Ising model on the star lattice, with J₁, J₂, J₃, J₄, J₅ and h

The infinite star lattice has sites (0,−5), (−5,0), (5,0), (3,1), (1,3), (0,5), repeated with periods (4,4) and (−4,8), with metric R² = x² + xy + y². Each site has a spin σ = ±1, and H = Σ J σᵢσⱼ − Σ h σᵢ, counting each pair once, with couplings labelled by symmetry class.

class | R² | example | pairs per site
1 | 3 | (5,0) to (3,1) | 1
2 | 4 | (3,1) to (1,3) | 1/2
3 | 13 | (5,0) to (1,3) | 2
4 | 25 | (5,0) to (0,5) | 1
5 | 27 | (7,0) to (1,3) | 1

Bound the ground-state energy per site, E₀, for (J₁, J₂, J₃, J₄, J₅, h) = (10, 6, −1, −1, −1, 15), (−8, −5, 2, 1, 1, 6), (5, −1, −2, 1, 1, 1), (12, 5, 8, 2, −8, 1), (6, 2, 1, 1, −1, 1) and (12, 6, 3, −2, 1, 6).

With spatial averages M = ⟨σ⟩ and C = ⟨σᵢσⱼ⟩, the energy per site is E = J₁C₁ + (1/2)J₂C₂ + 2J₃C₃ + J₄C₄ + J₅C₅ − hM. An inequality that holds in every state of a small cluster can be averaged over all the cluster's symmetry images. That makes it a linear constraint on these moments in any configuration, periodic or not. Below, a, b, c, … are the values on a cluster's sites, in order, and brackets give the classes of their pairs. Each step adds a constraint that the last optimum violates, and minimizes E again. The steps were picked from a wider search, with the final certificate known.

For (10, 6, −1, −1, −1, 15), E = −15M + 10C₁ + 3C₂ − 2C₃ − C₄ − C₅. Term by term, E ≥ −32 at the moments (M, C₁, C₂, C₃, C₄, C₅) = (1, −1, −1, 1, 1, 1).
On the pair a (5,0), b (3,1) [in class 1], L₁ = ⟨(1−a)(1−b)⟩ = 1 − 2M + C₁ ≥ 0. It was −2 at the last optimum; now linear programming gives E ≥ −17 at (0, −1, −1, 1, 1, 1).
On the triangle a (7,0), b (3,1), c (1,3) [bc in class 2; ab in 3; ac in 5], ⟨(b+c−a)²⟩ = 3 + 2C₂ − 2C₃ − 2C₅ ≥ 1, as the sum is odd, so L₂ = 1 + C₂ − C₃ − C₅ ≥ 0. It was −2; now E ≥ −15 at (0, −1, −1, 1, 1, −1).
On (5,0), (3,1), (0,5) [ab in 1; bc in 3; ac in 4], (a+b−c)² ≥ 1 gives L₃ = 1 + C₁ − C₃ − C₄ ≥ 0. It was −2; now E ≥ −13 at (0, −1, −1, 1, −1, −1).
On (4,−1), (5,0), (3,1) [all pairs in class 1], (a+b+c)² ≥ 1 gives L₄ = 1 + 3C₁ ≥ 0. It was −2; now E ≥ −12 at (1/3, −1/3, −1, 1, −1/3, −1).
On (3,1), (1,3) [in class 2], L₅ = ⟨(1−a)(1−b)⟩ = 1 − 2M + C₂ ≥ 0. It was −2/3; now E ≥ −32/3 at (1/3, −1/3, −1/3, 1, −1/3, −1/3).
The certificate is E + 32/3 = (11/2)L₁ + L₂ + L₃ + (7/6)L₄ + 2L₅, in which no term is negative. From above, a search of periodic cells suggests σ = −1 only at (1,−4), (4,−3), (9,−1), (5,0), (−9,1), (−4,1), (1,3), (8,3), (−3,4), (11,4), (0,7), (5,7), with periods (16,−8), (4,16) (36-site cell). Per cell 24 of 36, 12 of 18, 24 of 72, 12 of 36 and 12 of 36 pairs are antiparallel, and the moments are (1/3, −1/3, −1/3, 1/3, 1/3, 1/3), so E₀ = −32/3.
Relative to the ordering energy (a uniformly random configuration’s energy minus this one’s), 32/3, the gap went 200%, 59%, 41%, 22%, 13%, 0, and dropping one constraint reopens it to 69% (L₁), 13% (L₂), 13% (L₃), 22% (L₄) or 13% (L₅). The simpler choice of σ = −1 only where 8x + y ≡ 1, 8, 19, 31, 32, 35 mod 36 (18-site cell) has moments (1/3, −1/3, −1/3, 1/3, 1/3, 1/9), so the certificate's nonzero term is L₂ = 2/9, and it lies 2/9 above the lower bound.

For (−8, −5, 2, 1, 1, 6), E = −6M − 8C₁ − (5/2)C₂ + 4C₃ + C₄ + C₅. With L₁ to L₅, E ≥ −45/2 at (1, 1, 1, −1, −1, −1).
On (5,0), (1,3) [in class 3], L₆ = ⟨(1−a)(1−b)⟩ = 1 − 2M + C₃ ≥ 0. It was −2; now E ≥ −33/2 at (0, 1, 1, −1, −1, −1).
On (5,0), (3,1), (1,3) [ab in 1; bc in 2; ac in 3], (a−b+c)² ≥ 1 gives L₇ = 1 − C₁ − C₂ + C₃ ≥ 0. It was −2; now E ≥ −29/2 at (1, 1, 1, 1, −1, −1).
On (7,0), (1,3) [in class 5], L₈ = ⟨(1−a)(1−b)⟩ = 1 − 2M + C₅ ≥ 0. It was −2; now E ≥ −25/2 at (1, 1, 1, 1, −1, 1).
On (5,0), (0,5) [in class 4], L₉ = ⟨(1−a)(1−b)⟩ = 1 − 2M + C₄ ≥ 0. It was −2; now E ≥ −23/2 at (0, 1, −1, −1, −1, −1).
On (4,−1), (7,0), (1,3) [ab, ac in 3; bc in 5], (a+b+c)² ≥ 1 gives L₁₀ = 1 + 2C₃ + C₅ ≥ 0. It was −2; now E ≥ −67/6 at (1/3, 1, −1/3, −1/3, −1/3, −1/3).
On a (4,−3), b (7,0), c (3,1), d (1,3) [cd in 2; ac, bc in 3; ab, ad, bd in 5], ⟨(a+b+c+d−1)²⟩ = 5 − 8M + 2C₂ + 4C₃ + 6C₅ ≥ 1, so L₁₁ = 2 − 4M + C₂ + 2C₃ + 3C₅ ≥ 0. It was −4/3; now E ≥ −11 at (1/2, 1, 0, 0, 0, 0).
The certificate is E + 11 = (9/8)L₆ + (21/8)L₇ + (5/8)L₈ + L₉ + (1/8)L₁₁ + (43/8)(1 − C₁). Take σ = −1 only at (0,−5), (1,−4), (−1,−3), (1,3), (−1,4), (0,5), with periods (8,8), (−8,16) (24-site cell). Per cell 0 of 24, 6 of 12, 24 of 48, 12 of 24 and 12 of 24 pairs are antiparallel, which matches the optimum, so E₀ = −11.
Relative to the ordering energy, 11, the gap went 105%, 50%, 32%, 14%, 4.5%, 1.5%, 0, and dropping one constraint reopens it to 32% (L₇), 7.6% (L₈), 14% (L₉) or 1.5% (L₁₁). Dropping just L₆ costs nothing. For general couplings the multipliers are (J₂ + 4J₃ − 6J₄ − 6J₅ + 3h)/8 on L₆, (4J₃ + 2J₄ + 2J₅ − 3J₂ − h)/8 on L₇, (2J₅ + 3h − 3J₂ − 12J₃ − 6J₄)/8 on L₈, J₄ on L₉, (J₂ + 4J₃ + 2J₄ + 2J₅ − h)/8 on L₁₁ and (3J₂ + h − 8J₁ − 4J₃ − 2J₄ − 2J₅)/8 on (1 − C₁). Varying h alone, the proof holds for 13/3 ≤ h ≤ 7. Below 13/3 the structure is beaten by σ = −1 only where x − y ≡ 1, 2, 4, 5 mod 18 (18-site cell), with moments (1/3, 1, −1/3, −1/3, −1/3, 1/9). Above 7 it is beaten by σ = +1 everywhere, with moments (1, 1, 1, 1, 1, 1).

For (5, −1, −2, 1, 1, 1), E = −M + 5C₁ − (1/2)C₂ − 4C₃ + C₄ + C₅. With L₁ to L₁₁, E ≥ −49/6 at (0, −1/3, 1, 1, −1, −1).
On (4,−1), (5,0), (1,3) [ab in 1; ac, bc in 3], (a+b−c)² ≥ 1 gives L₁₂ = 1 + C₁ − 2C₃ ≥ 0. It was −4/3; now E ≥ −11/2 at (0, −1/3, 1, 1/3, −1, −1).
On the sites of L₁₀, (b+c−a)² ≥ 1 gives L₁₃ = 1 − 2C₃ + C₅ ≥ 0. It was −2/3; now E ≥ −29/6 at (0, −1/3, 1, 1/3, −1, −1/3).
On the sites of L₇, (a+b−c)² ≥ 1 gives L₁₄ = 1 + C₁ − C₂ − C₃ ≥ 0. It was −2/3; now E ≥ −9/2 at (0, −1/3, 1/3, 1/3, −1, −1/3).
On a (4,−3), b (5,0), c (7,0), d (3,1), e (1,3) [bd in 1; bc, de in 2; ab, ad, be, cd in 3; ac, ae, ce in 5], ⟨(a−b+c−d+e)²⟩ = 5 + 2C₁ − 4C₂ − 8C₃ + 6C₅ ≥ 1, so L₁₅ = 2 + C₁ − 2C₂ − 4C₃ + 3C₅ ≥ 0. It was −4/3; now E ≥ −25/6 at (0, −1/3, −1/3, 1/3, −1, −1/3).
The certificate is E + 25/6 = (7/6)L₄ + (1/2)L₉ + (5/4)L₁₂ + (1/4)L₁₃ + (1/4)L₁₅ + (1/2)(1 + C₄). Take σ = −1 only where 4x − y ≡ 1, 4, 5, 7, 8, 11, 19, 20, 23, 37, 40, 41 mod 48 (24-site cell). Per cell 16 of 24, 8 of 12, 16 of 48, 24 of 24 and 16 of 24 pairs are antiparallel, which matches the optimum, so E₀ = −25/6.
Relative to the ordering energy, 25/6, the gap went 96%, 32%, 16%, 8.0%, 0, and dropping one constraint reopens it to 53% (L₄), 8.0% (L₉), 20% (L₁₂), 1.8% (L₁₃) or 8.0% (L₁₅). As C₅ = −1/3 + (1/3)L₄ − L₁₂ + L₁₃, any configuration within ε of E₀ has −1/3 − (4/5)ε ≤ C₅ ≤ −1/3 + 4ε.

For (12, 5, 8, 2, −8, 1), E = −M + 12C₁ + (5/2)C₂ + 16C₃ + 2C₄ − 8C₅. With L₁ to L₁₅, E ≥ −65/2 at (0, −1/3, −1, −1, −1, 1).
On the sites of L₁₂, (a+b+c)² ≥ 1 gives L₁₆ = 1 + C₁ + 2C₃ ≥ 0. It was −4/3; now E ≥ −121/6 at (0, −1/3, −1/3, −1/3, −1, 1).
On the sites of L₃, (a+b+c)² ≥ 1 gives L₁₇ = 1 + C₁ + C₃ + C₄ ≥ 0. It was −2/3; now E ≥ −115/6 at (1/3, −1/3, −1/3, −1/3, −1/3, 1).
On a (4,−1), b (5,0), c (3,1), d (1,3) [ab, ac, bc in 1; cd in 2; ad, bd in 3], ⟨(a+b+c+d−1)²⟩ = 5 − 8M + 6C₁ + 2C₂ + 4C₃ ≥ 1, so L₁₈ = 2 − 4M + 3C₁ + C₂ + 2C₃ ≥ 0. It was −4/3; now E ≥ −113/6 at (0, −1/3, −1/3, −1/3, −1/3, 1).
On (7,0), (1,3), (0,5) [bc in 1; ab in 5; ac in a further class 7, with R² = 39], (b+c−a)² ≥ 1 gives 1 + C₁ − C₅ − C₇ ≥ 0. On (4,−3), (−4,1), (1,3) [ac in 5; bc in 7; ab in a further class 8′, with R² = 48], (b+c−a)² ≥ 1 gives 1 − C₅ + C₇ − C₈′ ≥ 0. On a (5,0), b (3,1), c (8,1), d (1,3), e (0,5) [ab, de in 1; bd in 2; ac, ad, be in 3; ae, bc in 4; cd in 7; ce in 8′], ⟨(a+b+c+d+e)²⟩ = 5 + 4C₁ + 2C₂ + 6C₃ + 4C₄ + 2C₇ + 2C₈′ ≥ 1, so 2 + 2C₁ + C₂ + 3C₃ + 2C₄ + C₇ + C₈′ ≥ 0. Adding these three with weights 2, 1 and 1 cancels C₇ and C₈′ and leaves L₁₉ = 5 + 4C₁ + C₂ + 3C₃ + 2C₄ − 3C₅ ≥ 0. It was −4/3; now E ≥ −35/2 at (0, −1/3, −1/3, −1/3, 1/3, 1).
The certificate is E + 35/2 = (5/4)L₂ + (1/8)L₄ + (55/8)L₁₆ + (1/4)L₁₈ + L₁₉ + (15/4)(1 − C₅). Take σ = −1 only where 4x − y ≡ 1, 5, 7, 11, 16, 19, 23, 28, 32, 37, 41, 44 mod 48 (24-site cell). Per cell 16 of 24, 8 of 12, 32 of 48, 8 of 24 and 0 of 24 pairs are antiparallel, which matches the optimum, so E₀ = −35/2.
Relative to the ordering energy, 35/2, the gap went 86%, 15%, 9.5%, 7.6%, 0, and dropping one constraint reopens it to 4.8% (L₂), 0.57% (L₄), 43% (L₁₆), 1.9% (L₁₈) or 7.6% (L₁₉). For general couplings the multipliers are (2J₂ − 2J₄ − h)/4 on L₂, (8J₁ − 2J₂ − 8J₃ − 8J₄ − 3h)/24 on L₄, (2J₂ + 8J₃ − 8J₄ − 3h)/8 on L₁₆, h/4 on L₁₈, J₄/2 on L₁₉ and (h − 2J₂ − 4J₄ − 4J₅)/4 on (1 − C₅). Varying J₂ alone, the proof holds for 5/2 ≤ J₂ ≤ 13/2.

For (6, 2, 1, 1, −1, 1), E = −M + 6C₁ + C₂ + 2C₃ + C₄ − C₅. With L₁ to L₁₉, E ≥ −25/6 at (−1/6, −1/3, −1, −1/3, −1/3, 1/3).
On the sites of L₇, (a+b+c)² ≥ 1 gives L₂₀ = 1 + C₁ + C₂ + C₃ ≥ 0. It was −2/3; now E ≥ −71/18 at (1/18, −1/3, −5/9, −1/9, −5/9, 5/9).
On a (5,0), b (3,1), c (1,3), d (0,5) [ab, cd in 1; bc in 2; ac, bd in 3; ad in 4], ⟨(a+b+c+d−1)²⟩ = 5 − 8M + 4C₁ + 2C₂ + 4C₃ + 2C₄ ≥ 1, so L₂₁ = 2 − 4M + 2C₁ + C₂ + 2C₃ + C₄ ≥ 0. It was −2/9; now E ≥ −35/9 at (0, −1/3, −5/9, −1/9, −5/9, 5/9).
The certificate is E + 35/9 = (11/9)L₄ + (1/12)L₁₇ + (1/3)L₁₉ + (5/12)L₂₀ + (1/4)L₂₁. Take σ = −1 only where 7x + y ≡ 1, 2, 3, 5, 9, 10, 18, 19, 23 mod 24 (36-site cell). Per cell 24 of 36, 14 of 18, 40 of 72, 28 of 36 and 8 of 36 pairs are antiparallel, which matches the optimum, so E₀ = −35/9.
Relative to the ordering energy, 35/9, the gap went 7.1%, 1.4%, 0, and dropping one constraint reopens it to 56% (L₄), 1.4% (L₁₇), 11% (L₁₉), 7.1% (L₂₀) or 1.4% (L₂₁). The simpler choice of σ = −1 only at (0,−5), (1,−4), (4,−3), (−3,−1), (4,−1), (7,0), (−9,1), (3,1), (1,3), (−3,4), (−5,5), (0,7), with periods (8,8), (−8,16) (24-site cell) has moments (0, −1/3, −1/3, 0, −2/3, 2/3), so the certificate's nonzero terms are L₂₀ = 1/3 and L₂₁ = 1/3, and it lies (5/12)·(1/3) + (1/4)·(1/3) = 2/9 above the lower bound.

For (12, 6, 3, −2, 1, 6), E = −6M + 12C₁ + 3C₂ + 6C₃ − 2C₄ + C₅. With L₁ to L₂₁, E ≥ −28/3 at (0, −1/3, −1/3, −1/3, 1, −1/3).
On a (0,−5), b (1,−4), c (3,−4), d (−1,−3), e (4,−3), f (−3,−1), g (4,−1), k (−5,0), l (5,0), m (−4,1), o (3,1), p (−4,3), r (1,3), s (−3,4), t (−1,4), u (0,5), add these lines, whose means follow the arrows:
  −(a + b + g + k + l + m + t + u) − 2(d + f + o + r) → −16M
  4(bd + fm + go + rt) + 3(ab + ad + fk + gl + km + lo + ru + tu) → 40C₁
  4(df + or) + 2(bc + eg + mp + st) → 16C₂
  3(ac + el + kp + su) + 2(af + cd + dk + eo + fp + lr + ou + rs) + bf + dm + gr + ot − (be + cg + ms + pt) → 28C₃
  −2(ak + bm + co + de + fs + gt + lu + pr) → −16C₄
  2(cf + dp + er + os) → 8C₅
Over 2¹⁶ states the least sum is −36, so L₂₂ = 9 − 4M + 10C₁ + 4C₂ + 7C₃ − 4C₄ + 2C₅ ≥ 0. It was −8/3; now E ≥ −8 at (2/9, −1/3, 5/9, −1/3, 1, −1/3).
The certificate is E + 8 = (5/4)L₄ + (1/4)L₁₆ + L₁₈ + (1/2)L₂₂. Take σ = −1 only where x + y ≡ 0, 3, 5 mod 8 (12-site cell). Per cell 8 of 12, 4 of 6, 16 of 24, 0 of 12 and 0 of 12 pairs are antiparallel, and the moments are (0, −1/3, −1/3, −1/3, 1, 1), so E₀ = −8.
Relative to the ordering energy, 8, the gap went 17%, 0, and dropping one constraint reopens it to 31% (L₄), 3.8% (L₁₆), 15% (L₁₈) or 17% (L₂₂). The simpler choice of σ = −1 only where x + y ≡ 3 mod 4 (6-site cell) has moments (1/3, −1/3, −1/3, 1/3, 1/3, −1/3), so the certificate's nonzero terms are L₁₆ = 4/3 and L₂₂ = 10/3, and it lies (1/4)·(4/3) + (1/2)·(10/3) = 2 above the lower bound.

The searches whose results were kept took 2 s.